LiBe⁶⁺ at a bond length of 0.2: bounding the mean distance from the nucleus of charge 3 from both sides by a moment bootstrap

An electron moves around two fixed nuclei on the z axis: A, of charge 4, at z = −0.1, and B, of charge 3, at z = 0.1. Its distances are a from A and b from B. E is the ground-state energy. In atomic units, without the constant Coulomb energy between A and B,
  H = −∇²/2 + V, with V = −4/a − 3/b.
Take it as known from a trial state that E ≤ −19.8344. The trial state's other means are not bounds, however. The task is to bound the mean distance from the nucleus of charge 3 in the exact state, without a basis set.

The configurations are |a − b| ≤ 0.2 ≤ a + b. Let c = (a² + b² − 0.04)/(2ab), the cosine of the angle between the directions to A and B. The lowest state is unique and has no nodes, so it is a function of a and b. With Δ = ∇²,
  |∇a|² = 1, |∇b|² = 1, ∇a·∇b = c, Δa = 2/a, Δb = 2/b.
The quantity to bound is the mean of O = b. In the trial state, which comes from a large variational calculation, this mean is about 0.289 (computed).

Let ψ be the lowest state, ⟨X⟩ the mean of X with weight |ψ|², and g = ∇ ln ψ. For any function f, ⟨f(H − E)⟩ = 0, which after integrating by parts reads
  ⟨f|g|²/2 + f(V − E) − Δf/4⟩ = 0.
For any vector field Y, integrating by parts gives
  ⟨Y·g + div Y/2⟩ = 0,
where div(h∇v) = ∇h·∇v + hΔv. Here Y and ∇f must stay bounded near the charges, have no jumps, and grow at most like a power, so that no boundary term is left. The bootstrap keeps a few of these identities, forgets that they come from a wave function, and allows any probability distribution of the configuration and of g that satisfies them. The bound is the most extreme mean of any allowed distribution. An identity that this distribution already satisfies can't improve it alone. One that it violates may not either, if other distributions tie with it. To prove a bound, add the identities with multipliers, so that f and Y become sums. Completing the square in g gives
  ⟨f(V − E) − Δf/4 + div Y/2 − |Y|²/(2f)⟩ ≤ 0, provided that f ≥ 0.
As f ≥ 0, this stays true with E raised to −19.8344. Call the function in these brackets U. Then if O + U ≥ C everywhere, ⟨O⟩ ≥ C, and if O − U ≤ C everywhere, ⟨O⟩ ≤ C. “Proved” means that this was verified rigorously for all configurations by Bernstein subdivision. Proved bounds are rounded outwards. Limits are for ε → 0⁺, and a vanishing probability can still add to a mean that is large there. The distributions are rounded, so they meet even the kept identities only to within about 3% of their terms.

Each round scans a list of 27 simple identities for single additions, taking each f with its matching Y. It also looks for groups, by adding all the identities up to some degree and, if they gain, dropping the least useful in turn. It sets aside additions that gain too little, are numerically doubtful, or would bring more than 6 new identities or 14 in all. Of the rest it keeps the one with the largest estimate of ln(old gap/new gap)/(n + 1), even if another has a better bound. Here n is the number of identities added, and the gap is to the trial state's mean of O. Any other additions shown are picked afterwards, and only if their bounds are worse and don't nearly tie. The tests on the distributions also come afterwards, and play no part in the choice.

First the lower bound. Start with (1), (2) and (3):
  (1) f = 1: ⟨|g|²⟩/2 − 4⟨1/a⟩ − 3⟨1/b⟩ − E = 0.
  (2) Y = ∇a: ⟨∇a·g⟩ + ⟨1/a⟩ = 0.
  (3) Y = ∇b: ⟨∇b·g⟩ + ⟨1/b⟩ = 0.
With f = 0.003 and Y = 0.013∇a + 0.02∇b, ⟨O⟩ ≥ 0.091 is proved.

Round 1. Some of the candidate identities:
  (4) f = b: ⟨b|g|²⟩/2 − ⟨1/b⟩/2 − 3 − 4⟨b/a⟩ − E⟨b⟩ = 0.
  (5) Y = b∇a: ⟨b∇a·g⟩ + ⟨b/a⟩ + ⟨c⟩/2 = 0.
  (6) Y = b∇b: ⟨b∇b·g⟩ + 3/2 = 0.
  (7) f = a: ⟨a|g|²⟩/2 − ⟨1/a⟩/2 − 4 − 3⟨a/b⟩ − E⟨a⟩ = 0.
  (8) Y = a∇b: ⟨a∇b·g⟩ + ⟨a/b⟩ + ⟨c⟩/2 = 0.
Adding identities to those kept so far would give (computed):
  (4), (5) and (6): ⟨O⟩ ≥ 0.167
  (4), (7) and (8): ⟨O⟩ ≥ 0.230
Keep (4), (7) and (8). Leaving one of them out would give, for example (computed):
  (4) and (7) alone: ⟨O⟩ ≥ 0.137
  (4) and (8) alone: ⟨O⟩ ≥ 0.116
With f = 0.02 + 0.038a − 0.0148b and Y = 0.098∇a + (0.03 + 0.26a)∇b, ⟨O⟩ ≥ 0.228 is proved.
The allowed distribution with the smallest ⟨O⟩ is about this one (computed), which no wave function has:
  probability 0.37 at a = 0.341, b = 0.141 (on the axis, on the side of B), with g = −3.17∇a − 3.84∇b
  probability 0.32 at a = 0.13, b = 0.33 (on the axis, on the side of A), with g = −4.89∇a − 3.18∇b
  probability 0.31 at a = 0.112, b = 0.145 (on the side of A), with g = −4.43∇a − 2.67∇b
  probability 0.026ε at a = 1/ε, b = 1/ε + 0.2 (far away, on the axis, on the side of A), with g = −11.2∇b

Round 2. Some of the candidate identities, tested on this distribution with E = −19.8344:
  (9) f = b²: ⟨b²|g|²⟩/2 − 3/2 − 4⟨b²/a⟩ − 3⟨b⟩ − E⟨b²⟩ = 0.
    Here the left side tends to +∞.
  (10) Y = b²∇a: ⟨b²∇a·g⟩ + ⟨b²/a⟩ + ⟨bc⟩ = 0.
    Here the left side tends to −∞.
  (11) Y = b²∇b: ⟨b²∇b·g⟩ + 2⟨b⟩ = 0.
    Here the left side tends to −∞.
  (12) Y = a∇a: ⟨a∇a·g⟩ + 3/2 = 0.
    Here the left side is −1.65 + 1.50 ≈ −0.15.
  (13) f = a²: ⟨a²|g|²⟩/2 − 3/2 − 3⟨a²/b⟩ − 4⟨a⟩ − E⟨a²⟩ = 0.
    Here the left side tends to +∞.
  (14) Y = a²∇a: ⟨a²∇a·g⟩ + 2⟨a⟩ = 0.
    Here the left side tends to −∞.
  (15) Y = a²∇b: ⟨a²∇b·g⟩ + ⟨a²/b⟩ + ⟨ac⟩ = 0.
    Here the left side tends to −∞.
  (5) as above.
    Here the left side is −1.68 + 1.37 + 0.31 ≈ 0.00.
Adding identities to those kept so far would give (computed):
  (9), (10) and (11): ⟨O⟩ ≥ 0.251
  (12): ⟨O⟩ ≥ 0.234
  (13), (14) and (15): ⟨O⟩ ≥ 0.255
  (5): no gain (meaning under about 1% of what is left to gain)
Keep (13), (14) and (15). Leaving one of them out would give, for example (computed):
  (13) and (14) alone: ⟨O⟩ ≥ 0.242
  (13) and (15) alone: ⟨O⟩ ≥ 0.247
With f = 0.034 + 0.022a − 0.014b + 0.01a² and Y = (0.1385 − 0.2a²)∇a + (0.053 + 0.27a + 0.14a²)∇b, ⟨O⟩ ≥ 0.253 is proved.
The allowed distribution with the smallest ⟨O⟩ is left out, because once rounded it would make an addition that gains look useless.

Round 3. Some of the candidate identities:
  (16) Y = ab∇a: ⟨ab∇a·g⟩ + 3⟨b⟩/2 + ⟨ac⟩/2 = 0.
Adding identities to those kept so far would give (computed):
  (6) and (12): ⟨O⟩ ≥ 0.271
  (16): ⟨O⟩ ≥ 0.256
  (6): ⟨O⟩ ≥ 0.264
  (5): ⟨O⟩ ≥ 0.255
  (12): ⟨O⟩ ≥ 0.261
Keep (6) and (12). With f = 0.07984 − 0.021a − 0.041b + 0.02a² and Y = (0.286 − 0.3a − 0.05a²)∇a + (0.134 + 0.384a − 0.14b − 0.04a²)∇b, ⟨O⟩ ≥ 0.2699 is proved.
The allowed distribution with the smallest ⟨O⟩ is about this one (computed), which no wave function has:
  probability 0.38 at a = 0.112, b = 0.223 (on the side of A), with g = −3.67∇a − 2.12∇b
  probability 0.32 at a = 0.403, b = 0.315 (on the side of B), with g = −2.54∇a − 3.86∇b
  probability 0.2 at a = 0.231, b = 0.096 (on the side of B), with g = −2.97∇a − 2.87∇b
  probability 0.1 at a = 0.46, b = 0.66 (on the axis, on the side of A), with g = −2.9∇a − 4.43∇b

Round 4. Some of the candidate identities, tested on this distribution with E = −19.8344:
  (9) as above.
    Here the left side is 2.04 − 1.50 − 1.40 − 0.81 + 1.91 ≈ 0.24.
  (10) as above.
    Here the left side is −0.602 + 0.350 + 0.202 ≈ −0.050.
  (11) as above.
    Here the left side is −0.591 + 0.541 ≈ −0.050.
  (17) Y = ab∇b: ⟨ab∇b·g⟩ + 3⟨a⟩/2 + ⟨bc⟩/2 = 0.
    Here the left side is −0.524 + 0.396 + 0.101 ≈ −0.027.
  (16) as above.
    Here the left side is −0.526 + 0.406 + 0.101 ≈ −0.019.
  (5) as above.
    Here the left side is −1.56 + 1.23 + 0.33 ≈ 0.00.
Adding identities to those kept so far would give (computed):
  (9), (10) and (11): ⟨O⟩ ≥ 0.2738
  (17): ⟨O⟩ ≥ 0.2751
  (16): ⟨O⟩ ≥ 0.2724
  (10): ⟨O⟩ ≥ 0.2732
  (5): no gain
Keep (17). With f = 0.0849 − 0.0124a − 0.0756b + 0.034a² and Y = (0.274 − 0.2a − 0.03a²)∇a + (0.155 + 0.24a − 0.2b + 0.3a² − 0.33ab)∇b, ⟨O⟩ ≥ 0.2743 is proved.

Now the upper bound. Start with (1), (2) and (3).
No bound is found with these alone, so the search first adds (9), (10) and (11).
With f = 0.00596 + 0.1754b² and Y = (0.024 + 0.7b²)∇a + (0.018 + 0.4b²)∇b, ⟨O⟩ ≤ 0.2976 is proved.
The allowed distribution with the largest ⟨O⟩ is about this one (computed), which no wave function has:
  probability 0.613 at a = 0.152, b = 0.219 (on the side of A), with g = −4.01∇a − 2.59∇b
  probability 0.16 at a = 0.28, b = 0.48 (on the axis, on the side of A), with g = −4∇a − 2.38∇b
  probability 0.14 at a = 0.69, b = 0.49 (on the axis, on the side of B), with g = −4∇a − 2.37∇b
  probability 0.084 at a = 0.116, b = 0.217 (on the side of A), with g = −4.01∇a − 2.59∇b
  probability 0.003 at a = 0.27, b = 0.07 (on the axis, on the side of B), with g = −4.02∇a − 2.93∇b
  probability 1.2ε at a = 0.2 + ε, b = ε (at B), with g = −4.03∇a − 3.02∇b

Round 1. Some of the candidate identities, tested on this distribution with E = −19.8344:
  (12) as above.
    Here the left side is −1.44 + 1.50 ≈ 0.06.
  (4) as above.
    Here the left side is 5.43 − 2.52 − 3.00 − 5.66 + 5.91 ≈ 0.16.
  (5) as above.
    Here the left side is −1.72 + 1.41 + 0.31 ≈ 0.00.
  (7) as above.
    Here the left side is 4.56 − 2.77 − 4.00 − 3.04 + 4.86 ≈ −0.39.
  (8) as above.
    Here the left side is −1.36 + 1.01 + 0.31 ≈ −0.04.
Adding identities to those kept so far would give (computed):
  (12): no gain
  (8): no gain
  (4), (5), (7) and (12): ⟨O⟩ ≤ 0.2931
  (5): no gain
Keep (4), (5), (7) and (12). Leaving one of them out would give, for example (computed):
  (4), (5) and (7) alone: ⟨O⟩ ≤ 0.2945
  (4), (5) and (12) alone: ⟨O⟩ ≤ 0.2940
With f = 0.01289 − 0.007a + 0.04b + 0.0959b² and Y = (0.0379 − 0.05a + 0.21b + 0.388b²)∇a + (0.0546 + 0.18b²)∇b, ⟨O⟩ ≤ 0.2933 is proved.
One more round was tried, but did not end in a better proved bound.

Together, 0.2743 ≤ ⟨O⟩ ≤ 0.2933.